Cutting planes from counting electrons and coupling spins: the valence electrons of CAs at 3.60 Å

CAs, with its nuclei 3.60 Å apart along z. We keep 9 electrons in 8 localized ROHF/def2-TZVP orbitals of the doublet, and freeze the other 30. Filled in the mean field: 1 = s(C), 2 = s(As), 3 = px(As), 4 = pz(C). Half filled: 5 = py(As). Empty: 6 = px(C), 7 = py(C), 8 = pz(As).

H = Σ h_pq E_pq + ½ Σ (pq|rs)(E_pq E_rs − δ_qr E_ps), where E_pq = a_p†a_q + b_p†b_q, and a and b annihilate up and down electrons. Our bounds are for this finite model, defined by these rounded integrals, with h_pq = h_qp, (pq|rs) = (qp|rs) = (rs|pq) and all others zero. Repulsion integrals under 2 were replaced by their mean field. All energies are in millihartree.
h11 = −3017, h22 = −2806, h33 = −2274, h44 = −2647, h55 = −2289, h66 = −2679, h77 = −2679, h88 = −2350, h12 = −5, h14 = −96, h18 = −42, h24 = −14, h28 = 111, h36 = −12, h48 = −42, h57 = −8
(11|11) = 578, (11|22) = 147, (11|33) = 143, (11|44) = 540, (11|55) = 143, (11|66) = 570, (11|77) = 571, (11|88) = 168, (22|22) = 450, (22|33) = 391, (22|44) = 154, (22|55) = 396, (22|66) = 144, (22|77) = 144, (22|88) = 392, (33|33) = 377, (33|44) = 149, (33|55) = 339, (33|66) = 142, (33|77) = 141, (33|88) = 337, (44|44) = 542, (44|55) = 149, (44|66) = 516, (44|77) = 517, (44|88) = 176, (55|55) = 390, (55|66) = 141, (55|77) = 141, (55|88) = 341, (66|66) = 608, (66|77) = 546, (66|88) = 164, (77|77) = 609, (77|88) = 164, (88|88) = 381
(14|14) = 112, (16|16) = 117, (17|17) = 117, (18|18) = 4, (23|23) = 84, (25|25) = 85, (28|28) = 82, (35|35) = 21, (38|38) = 22, (46|46) = 29, (47|47) = 29, (48|48) = 14, (58|58) = 22, (67|67) = 31
(11|18) = 21, (11|28) = −27, (11|36) = 14, (11|48) = 59, (11|57) = 9, (22|14) = 21, (22|18) = −4, (22|24) = −2, (22|36) = −11, (22|48) = −29, (22|57) = −8, (33|14) = 19, (33|18) = −3, (33|36) = −11, (33|48) = −23, (33|57) = −6, (44|14) = −3, (44|18) = 17, (44|28) = −29, (44|36) = 13, (44|48) = 57, (44|57) = 8, (55|14) = 19, (55|18) = −3, (55|36) = −9, (55|48) = −24, (55|57) = −7, (66|14) = −3, (66|18) = 20, (66|28) = −25, (66|36) = 15, (66|48) = 56, (66|57) = 9, (77|14) = −3, (77|18) = 20, (77|28) = −25, (77|36) = 14, (77|48) = 56, (77|57) = 10, (88|14) = 25, (88|18) = −3, (88|28) = −2, (88|36) = −8, (88|48) = −26, (88|57) = −5
(12|28) = −2, (13|16) = 4, (14|18) = 17, (14|24) = 2, (14|28) = −7, (14|48) = −2, (15|17) = 3, (16|23) = 4, (16|38) = −2, (16|46) = −2, (16|68) = 6, (17|25) = 4, (17|47) = −2, (17|58) = −2, (17|78) = 6, (18|48) = 4, (23|26) = −4, (24|28) = −9, (25|27) = −3, (28|36) = −2, (34|38) = −3, (36|48) = 3, (45|58) = −3, (46|68) = 5, (47|78) = 5, (48|57) = 2

How far can a lower bound on the energy E of the lowest doublet be raised by linear inequalities that can be derived by hand, with no new matrix conditions? The variational 2-RDM (two-electron reduced density matrix) lower bound, or bootstrap, is a semidefinite program. Its unknowns are the one- and two-body moments (expectation values), and it minimizes ⟨H⟩ under conditions that the true state meets. The moments that it finds, the minimizer, need not be those of any state. They can be taken real, and averaged over spin rotations and the changes of orbitals' signs that leave H unchanged. For an open shell, averaging over rotations makes the program smaller but the bound weaker. We start with the sum rules ⟨N⟩ = 9, ⟨E_pq N⟩ = 9⟨E_pq⟩ and ⟨S²⟩ = ¾, and with ⟨O†O⟩ ≥ 0 for every O that removes two electrons (the P condition), adds two (Q) or moves one (G). At each step we try several further conditions, and keep the cheapest that gains at least three quarters as much as the best.

For orbital 1, say, n1 = E11, m1 = 2 − n1, q1 = n1 − 1, S1 is its spin, and z1, s1 and d1 project on zero, single and double occupation. A configuration lists the number of electrons in each orbital. The upper bound comes from a trial state, here the lowest doublet eigenvector, at −14353.899. Its main configurations, with their weights rounded down, are 22111101 89.6%, 22121100 7.1%, 02111121 2.0%, 22211001 0.44%, 22101102 0.19%, 02121120 0.15%. Numbers are computed in floating point unless they are called proved. Proved bounds are rounded outwards. Unproved energies and gains can be off by 1 in their last digit, as we round them so that they add up. Working uses the printed numbers, an expectation value given without working uses the unrounded moments, and a 0 may be a small number rounded.

Step 1. P, Q and G give −14373.064, which leaves a gap of 19.165. We show a few of the moments, rounded, in units of 10⁻³. We mostly pick ones that differ a lot from the trial state's, or that a test below depends on.
moment | meaning | trial state | minimizer
n7 | electrons in py(C) | 45 | 559
z1 | s(C) empty | 22 | 67
S1·S4 | spin correlation of s(C) and pz(C) | 0 | 27
S1·S8 | spin correlation of s(C) and pz(As) | 0 | −36
S5·S6 | spin correlation of py(As) and px(C) | −410 | −41
E41² | a pair from s(C) to pz(C) | 1 | −78
E61² | a pair from s(C) to px(C) | −1 | −160
Against the trial state, the minimizer changes the terms of H that move no electrons by +22.10. Among the others, it saves most on moving a pair from s(C) to px(C) (−18.66), then a pair from s(C) to pz(C) (−8.84), then an electron from pz(C) to pz(As) (−8.67).

To find the numbered tests, we scan thousands of simple inequalities at the minimizer, and pick a few that it breaks, favouring short ones with a large estimated gain. For contrast, we sometimes add one that it meets.

(1) An odd number of electrons in pz(C) leaves a net spin. With Y = q4 and T = 2 S1 − S4, Y + 2Tz is odd, so its square is at least 1, and averaging over rotations gives 3Y² + 4T² ≥ 3.
⟨Y²⟩ = ⟨1 − s4⟩ = 1000 − 823 = 177
⟨T²⟩ = ⟨3 s1 + ¾ s4 − 4 S1·S4⟩ = 3(5) + ¾(823) − 4(27) ≈ 524
⟨3Y² + 4T² − 3⟩ = 3(177) + 4(524) − 3000 = −373, which is impossible. The trial state gives 9.3.

(2) W = S1·S8 − 3 S1·S4 vanishes unless s(C) has an unpaired electron. If only orbital 8 has one too, W ≥ −¾, and if only 4 has, W ≥ −¾. If both have, W is −½ in the quartet and ½ ± ½√13 in the doublets. So, rounding down, W ≥ −(11/8) s1.
⟨(11/8) s1 + S1·S8 − 3 S1·S4⟩ = (11/8)(5) + (−36) − 3(27) ≈ −110, which is impossible. The trial state gives 1.

(3) The spin of s(C) can't pair fully with px(As), py(As) and pz(As) at once. They have spin j ≤ 3/2, and its product with a spin ½ is at least −(j + 1)/2. So S1·(S3 + S5 + S8) ≥ −(5/4) s1.
⟨(5/4) s1 + S1·S3 + S1·S5 + S1·S8⟩ = (5/4)(5) + (−29) + (−26) + (−36) ≈ −85, which is impossible. The trial state gives 0.5.

A triangle inequality says that the probabilities of an occupation pattern on three spin orbitals and of its opposite have a nonnegative sum.
A condition's cost is its number of Lagrange multipliers: one for an equation or inequality, and r(r + 1)/2 for each spin block with r rows, which makes 6304 for P, Q and G. Its gain is the rise in the bound when we add it and solve again.
condition | cost | gain
(1) alone | 1 | 2.166
(2) alone | 1 | 3.523
(3) alone | 1 | 2.123
(1), (2) and (3) | 3 | 4.182
(1) for every choice of orbitals | 56 | 3.321
(2) for every choice of orbitals | 336 | 7.720
all triangle inequalities | 1120 | 4.476
We keep (2) for every choice of orbitals, and the gap falls to 11.445.

Step 2. The unit is now 10⁻⁴.
moment | meaning | trial state | minimizer
q4 | excess electrons in pz(C) | 726 | −322
S1·S4 | spin correlation of s(C) and pz(C) | −1 | 140
S1·S6 | spin correlation of s(C) and px(C) | −1 | 140
S5·S7 | spin correlation of py(As) and py(C) | 0 | −2552
E61² | a pair from s(C) to px(C) | −6 | −1154

(4) Let T = S4 + S5 + S7 + S8, the spin of pz(C), py(As), py(C) and pz(As), and X = s4 + s5 + s8 − s7 − 2. If just 4, 5 and 8 are singly occupied, X = 1 and a spin is left over, so T² ≥ ¾. Otherwise X ≤ 0. So T² ≥ ¾X.
⟨T² − ¾X⟩ = ⟨3/2 + (3/2) s7 + 2 S4·S5 + 2 S4·S7 + 2 S4·S8 + 2 S5·S7 + 2 S5·S8 + 2 S7·S8⟩ = 15000 + (3/2)(4788) + 2(−4280) + 2(883) + 2(−4481) + 2(−2552) + 2(2265) + 2(−2313) = 1226, so it holds. The trial state gives 4035.

(5) X = m2 − q4 − q8, or 4 less the electrons in s(As), pz(C) and pz(As), takes integer values, so X² ≥ X.
⟨X⟩ = ⟨m2 − q4 − q8⟩ = 42 − (−322) − (−866) = 1230
⟨X²⟩ = ⟨2 + m2 + 2 z2 − s4 − s8 − 2 m2q4 − 2 m2q8 + 2 q4q8⟩ = 20000 + 42 + 2(15) − 8488 − 9049 − 2(23) − 2(27) + 2(−891) = 653
⟨½X(X − 1)⟩ = ½(653) − ½(1230) = −288.5, which is impossible. The trial state gives 10.8.

(6) Let T = S1 + S2, the spin of s(C) and s(As), and R = S − T. They must couple to spin ½, so T·S = ½(S² + T² − R²) is 0 if T² = 0, and otherwise has these ranges: T² = ¾, −¼ to ¾; T² = 2, −½ to 1. So T² − T·S ≥ 0.
⟨T·R⟩ = ⟨S1·S3 + S1·S4 + S1·S5 + S1·S6 + S1·S7 + S1·S8 + S2·S3 + S2·S4 + S2·S5 + S2·S6 + S2·S7 + S2·S8⟩ = −1 + 140 + (−1) + 140 + 140 + (−1) + 4 + (−7) + 4 + (−5) + 0 + (−7) = 406
With T·S = T² + T·R, ⟨T² − T·S⟩ = ⟨−T·R⟩ = −406, which is impossible. The trial state gives 11.4.

(7) The spin of pz(C) can couple to s(C) only while that holds one electron, and S1·S4 is −¾ in a singlet and ¼ in a triplet. So S1·S4 ≤ ¼ s1.
⟨¼ s1 − S1·S4⟩ = ¼(306) − 140 = −63.5, which is impossible. The trial state gives 2.3.

condition | cost | gain
(5) alone | 1 | 0.186
(6) alone | 1 | 0.720
(7) alone | 1 | 0.800
(6) for every choice of orbitals | 28 | 0.720
(5) for every choice of orbitals | 56 | 0.334
(7) for every choice of orbitals | 56 | 0.971
(1) for every choice of orbitals | 56 | 0.000
all triangle inequalities | 1120 | 0.595
The last addition has cut the gain of (1) for every choice of orbitals from 3.321 to 0.000. We keep (7) alone, and the gap falls to 10.645.

Step 3.
moment | meaning | trial state | minimizer
q6 | excess electrons in px(C) | −54 | −2608
s4 | pz(C) singly occupied | 9226 | 8360
z1 | s(C) empty | 225 | 356
S5·S6 | spin correlation of py(As) and px(C) | −4096 | −841
E61² | a pair from s(C) to px(C) | −6 | −1064

(8) While pz(C) holds one electron, the other orbitals have spin 0 or 1, to make ½ in all. Then S4·S = ½(S² + S4² − (S − S4)²) is ¾ or −¼. So S4·S ≥ −¼ s4.
⟨S4·S⟩ = ⟨¾ s4 + S1·S4 + S2·S4 + S3·S4 + S4·S5 + S4·S6 + S4·S7 + S4·S8⟩ = ¾(8360) + 32 + (−7) + (−3973) + (−4440) + 1466 + 782 + (−4510) = −4380
⟨¼ s4 + S4·S⟩ = ¼(8360) + (−4380) = −2290, which is impossible. The trial state gives 6.

(9) X = −q3 − q6, or 2 less the electrons in px(As) and px(C), takes integer values, so X² ≥ X.
⟨X⟩ = ⟨−q3 − q6⟩ = −18 − (−2608) = 2590
⟨X²⟩ = ⟨2 − s3 − s6 + 2 q3q6⟩ = 20000 − 9835 − 7327 + 2(−386) = 2066
⟨½X(X − 1)⟩ = ½(2066) − ½(2590) = −262, which is impossible. The trial state gives 2.2.

(10) The spin of px(C) can couple to s(C) only while that holds one electron. So S1·S6 ≤ ¼ s1.
⟨¼ s1 − S1·S6⟩ = ¼(129) − 59 = −26.75, which is impossible. The trial state gives 2.3.

condition | cost | gain
(8) alone | 1 | 0.317
(9) alone | 1 | 0.070
(10) alone | 1 | 0.170
(6) alone | 1 | 0.083
(8), (9) and (10) | 3 | 0.611
(8) for every choice of orbitals | 8 | 0.317
(9) for every choice of orbitals | 28 | 0.235
(6) for every choice of orbitals | 28 | 0.083
(10) for every choice of orbitals | 56 | 0.171
We keep (8), (9) and (10), and the gap falls to 10.034.

Step 4.
moment | meaning | trial state | minimizer
q4 | excess electrons in pz(C) | 726 | −377
m1n7 | holes in s(C) times electrons in py(C) | 895 | 1269
S5·S7 | spin correlation of py(As) and py(C) | 0 | −2338
S7·S8 | spin correlation of py(C) and pz(As) | 0 | −2212
E61² | a pair from s(C) to px(C) | −6 | −948
Against the trial state, the minimizer changes the terms of H that move no electrons by +14.32. Among the others, it saves most on moving a pair from s(C) to px(C) (−11.03), then an electron from pz(C) to pz(As) (−5.76), then a pair from s(C) to pz(C) (−4.48).

(11) An odd number of electrons in s(C) and s(As) leaves a net spin. With Y = m1 − m2 − 2 n7 + 1 and T = S1 + S2, Y + 2Tz is odd, so 3Y² + 4T² ≥ 3.
⟨Y²⟩ = ⟨1 + 3 m1 − m2 + 2 z1 + 2 z2 + 8 d7 − 2 m1m2 − 4 m1n7 + 4 m2n7⟩ = 10000 + 3(744) − 49 + 2(353) + 2(18) + 8(127) − 2(65) − 4(1269) + 4(33) = 8867
⟨T²⟩ = ⟨¾ s1 + ¾ s2 + 2 S1·S2⟩ = ¾(38) + ¾(13) + 2(−2) ≈ 34
⟨3Y² + 4T² − 3⟩ = 3(8867) + 4(34) − 30000 = −3263, which is impossible. The trial state gives 124.

(12) X = 2 m2 − q4 − q8 takes integer values, so X² ≥ X.
⟨X⟩ = ⟨2 m2 − q4 − q8⟩ = 2(49) − (−377) − (−950) = 1425
⟨X²⟩ = ⟨2 + 4 m2 + 8 z2 − s4 − s8 − 4 m2q4 − 4 m2q8 + 2 q4q8⟩ = 20000 + 4(49) + 8(18) − 8643 − 8980 − 4(23) − 4(29) + 2(−858) = 793
⟨½X(X − 1)⟩ = ½(793) − ½(1425) = −316, which is impossible. The trial state gives 12.5.

condition | cost | gain
(11) alone | 1 | 0.056
(12) alone | 1 | 0.182
(6) alone | 1 | 0.000
(11) and (12) | 2 | 0.242
(6) for every choice of orbitals | 28 | 0.000
(12) for every choice of orbitals | 168 | 0.182
(11) for every choice of orbitals | 336 | 0.229
We keep (12) alone, and the gap falls to 9.852.

Step 5.
moment | meaning | trial state | minimizer
m1q8 | holes in s(C) times excess electrons in pz(As) | −26 | 271
q6n7 | excess electrons in px(C) times electrons in py(C) | −3 | −2284
S5·S7 | spin correlation of py(As) and py(C) | 0 | −2387
S7·S8 | spin correlation of py(C) and pz(As) | 0 | −2239
E61² | a pair from s(C) to px(C) | −6 | −931

(13) An odd number of electrons in s(C) and s(As) leaves a net spin. With Y = m1 + m2 − 2 q8 − 1 and T = S1 + S2, Y + 2Tz is odd, so 3Y² + 4T² ≥ 3.
⟨Y²⟩ = ⟨5 − m1 − m2 + 4 q8 + 2 z1 + 2 z2 − 4 s8 + 2 m1m2 − 4 m1q8 − 4 m2q8⟩ = 50000 − 739 − 52 + 4(−905) + 2(353) + 2(20) − 4(9013) + 2(71) − 4(271) − 4(29) = 9225
⟨T²⟩ = ⟨¾ s1 + ¾ s2 + 2 S1·S2⟩ = ¾(34) + ¾(13) + 2(−2) ≈ 31
⟨3Y² + 4T² − 3⟩ = 3(9225) + 4(31) − 30000 = −2201, which is impossible. The trial state gives 985. Mixing in 2201/3186 ≈ 69% of the trial state would repair it, so alone it can close at most that much of the gap.

(14) X = q6 + n7 − m1, the electrons in s(C), px(C) and py(C) less 3, takes integer values, so X² ≥ X.
⟨X⟩ = ⟨q6 + n7 − m1⟩ = −2278 + 4363 − 739 = 1346
⟨X²⟩ = ⟨1 + m1 + n7 + 2 z1 − s6 + 2 d7 − 2 m1q6 − 2 m1n7 + 2 q6n7⟩ = 10000 + 739 + 4363 + 2(353) − 7673 + 2(127) − 2(157) − 2(1297) + 2(−2284) = 913
⟨½X(X − 1)⟩ = ½(913) − ½(1346) = −216.5, which is impossible. The trial state gives 67. So alone it can close at most 216.5/283.5 ≈ 76% of the gap.

condition | cost | gain
(13) alone | 1 | 0.054
(14) alone | 1 | 0.175
(11) alone | 1 | 0.060
(14) for every choice of orbitals | 56 | 0.239
(13) for every choice of orbitals | 168 | 0.198
(11) for every choice of orbitals | 336 | 0.182
We keep (14) for every choice of orbitals, and the gap falls to 9.613.

Erdahl's T1 condition is ⟨O†O + OO†⟩ ≥ 0 for any sum O of products of three annihilators. The three-body terms cancel. T2 is like T1, but for products of a creator followed by two annihilators. T2′ extends T2 by letting each of its two squares add its own single annihilators, on any of the same orbitals, to O.
These five additions cost 397, and close 50% of the gap. Leaving out each addition in turn would lose 2.765, 0.215, 0.659, 0.000 and 0.239. So (12) could now be dropped. For comparison, P, Q and G would leave 11.642 with all of T1 at a cost of 15792, or 2.244 with all of T2′ at a cost of 164856. On top of all of T2′, our inequalities would still gain 0.043, so it doesn't imply them all.

For the member of the multiplet with Sz = S, which S₊ annihilates, instead of the average over rotations, P, Q and G alone would cost 18200 and leave an energy gap of 16.947.

For the conditions that we kept, the Lagrange multipliers write H as a constant plus terms with nonnegative expectation values (a sum-of-squares certificate, too long to print). Rounding them and the trial state, checking in exact arithmetic and rounding the result outwards proves −14363.512 ≤ E ≤ −14353.899.
Evaluating the certificate in the trial state shows where the remaining gap is, rounded so as to add up: 1.958 in P, 1.557 in Q, 5.784 in G, 0.115 in (2) for every choice of orbitals, 0.044 in (7), 0.044 in (8), (9) and (10) and 0.111 in (14) for every choice of orbitals. The other condition has under 0.001.